Temple and Schur bounds for Ni₃Cr₂ as a 5-site fragment of the triangular lattice

Sites 1, 3, 5 are Ni²⁺ (s = 1); sites 2, 4 are Cr³⁺ (s = 3/2). H = Σ J Sᵢ·Sⱼ over 5 bonds (model values, cm⁻¹):
J = 10 on 2–5
J = 8 on 1–4, 4–5
J = 6 on 3–4
J = −4 on 1–3
Bound E(S), the lowest energy of total spin S, and find the ground state's spin.

Bounds are rounded outwards (lower ones down, upper ones up), and the squared elements w and the terms of Schur's sum are rounded up. Errors and differences come from the printed numbers.

With S(…) summing spins, H is H₀ = −4 S₁·S₃ + 6 S(1,3)·S₄ + 10 S₂·S₅ plus V = 2 S₁·S₄ + 8 S₄·S₅. If S(1,3), S(1,3,4) and S(2,5) have spins a, b and c, H₀ has Kambe's levels ε = −5 a(a+1) + 3 b(b+1) + 5 c(c+1) − 32. Piece by piece,
  2 S₄·S(1,5) ≥ −2×(3/2)×(2 + 1) = −9
  6 S₄·S₅ ≥ −6×1×(3/2 + 1) = −15
Pairs in several pieces get their full J: 6 + 2 = 8 on 4–5. So V ≥ −9 − 15 = −24.

By Weyl, a sector's nth level is at least its nth ε − 24; ρ is this bound for n = 2. Its first Kambe state has ⟨H⟩ = η ≥ E, where each bond of V adds J × projection factors × the dot product of the groups it joins. V's squared elements w to other states follow from 6j symbols, and only nonzero ones are listed. Temple gives E ≥ η − Σw/(ρ − η) if η < ρ. The Schur complement gives E ≥ L if L < ρ and Σ w/(ε − 24 − L) ≤ η − L.

S = 0, 7 multiplets: (a, b, c) = (2, 1/2, 1/2) at ε = −56, (1, 1/2, 1/2) at −36, (2, 3/2, 3/2) at −32, (1, 3/2, 3/2) at −12, …
  η = −56 + 2×(1/2)×(−9/2) + 8×(−1)×(−2/3)×(−3/4) = −64.5, and ρ = −60.
  To (1, 1/2, 1/2) at −36: w = 2²×5/16 = 1.25
  To (2, 3/2, 3/2) at −32: w = 8²×5/2 = 160
  Temple: E ≥ −64.5 − 161.25/4.5 ≥ −100.34, worse than Weyl's −80.
  Schur: L = −73.66 works, as 1.25/13.66 + 160/17.66 ≤ 0.092 + 9.061 = 9.153 ≤ 9.16.

S = 1, 18 multiplets: (a, b, c) = (2, 1/2, 1/2) at ε = −56, (2, 3/2, 1/2) at −47, (2, 1/2, 3/2) at −41, (1, 1/2, 1/2) at −36, …
  η = −56 + 2×(1/2)×(−9/2) + 8×(−1)×(−2/3)×(1/4) = −355/6, between −59.167 and −59.166, and ρ = −71.
  To (2, 3/2, 1/2) at −47: w = 8²×4/9 < 28.45
  To (2, 1/2, 3/2) at −41: w = 8²×5/9 < 35.56
  To (1, 1/2, 1/2) at −36: w = 2²×5/16 = 1.25
  To (2, 3/2, 3/2) at −32: w = 8²×25/18 < 88.89
  Temple fails, as η ≥ ρ.
  Schur: L = −74.89 works, as 28.45/3.89 + 35.56/9.89 + 1.25/14.89 + 88.89/18.89 ≤ 7.314 + 3.596 + 0.084 + 4.706 = 15.7 ≤ 15.723.

S = 2, 21 multiplets: (a, b, c) = (2, 3/2, 1/2) at ε = −47, (2, 1/2, 3/2) at −41, (2, 3/2, 3/2) at −32, (2, 5/2, 1/2) at −32, …
  η = −47 + 2×(1/2)×(−3) + 8×(1/5)×(−2/3)×(3/4) = −50.8, and ρ = −65.
  To (2, 1/2, 3/2) at −41: w = 8²×5/4 = 80
  To (2, 3/2, 3/2) at −32: w = 8²×1/10 = 6.4
  To (2, 5/2, 1/2) at −32: w = 8²×28/75 < 23.9
  To (1, 3/2, 1/2) at −27: w = 2²×1 = 4
  To (2, 5/2, 3/2) at −17: w = 8²×49/60 < 52.27
  Temple fails, as η ≥ ρ.
  Schur: L = −70.23 works, as 80/5.23 + 6.4/14.23 + 23.9/14.23 + 4/19.23 + 52.27/29.23 ≤ 15.297 + 0.45 + 1.68 + 0.209 + 1.789 = 19.425 ≤ 19.43.

Diagonalization certifies −69.5921 ≤ E(0) ≤ −69.5920. Errors from that upper end, relative to η − E ≈ −64.5 + 69.592 = 5.092, with Schur and Ritz keeping the lowest Kambe states exactly:
  Weyl: ≥ −80 (204%)
  Temple: ≥ −100.34 (604%)
  1 state: ≥ −73.66 (80%), ≤ −64.5 (100%)
  2 states: ≥ −73.62 (79%), ≤ −64.53 (99.4%)
  3 states: ≥ −69.644 (1.0%), ≤ −69.40 (3.8%)
  5 states: ≥ −69.633 (0.81%), ≤ −69.42 (3.4%)
  6 states: ≥ −69.5922 (<0.01%), ≤ −69.5914 (0.012%)
Second-order perturbation theory, −64.5 − 1.25/20 − 160/24 ≈ −71.23, is too low by 32% of η − E.

For other spins Weyl gives E(3) ≥ −56 from (2, 3/2, 3/2), E(4) ≥ −41 from (2, 5/2, 3/2), E(5) ≥ −20 from (2, 7/2, 3/2), and no less for the rest. That leaves S = 0, 1 and 2 open. With every sector diagonalized, E(0) ≤ −69.592 and any other spin has E ≥ −67.319, so 0 is lowest, by at least 2.273 cm⁻¹.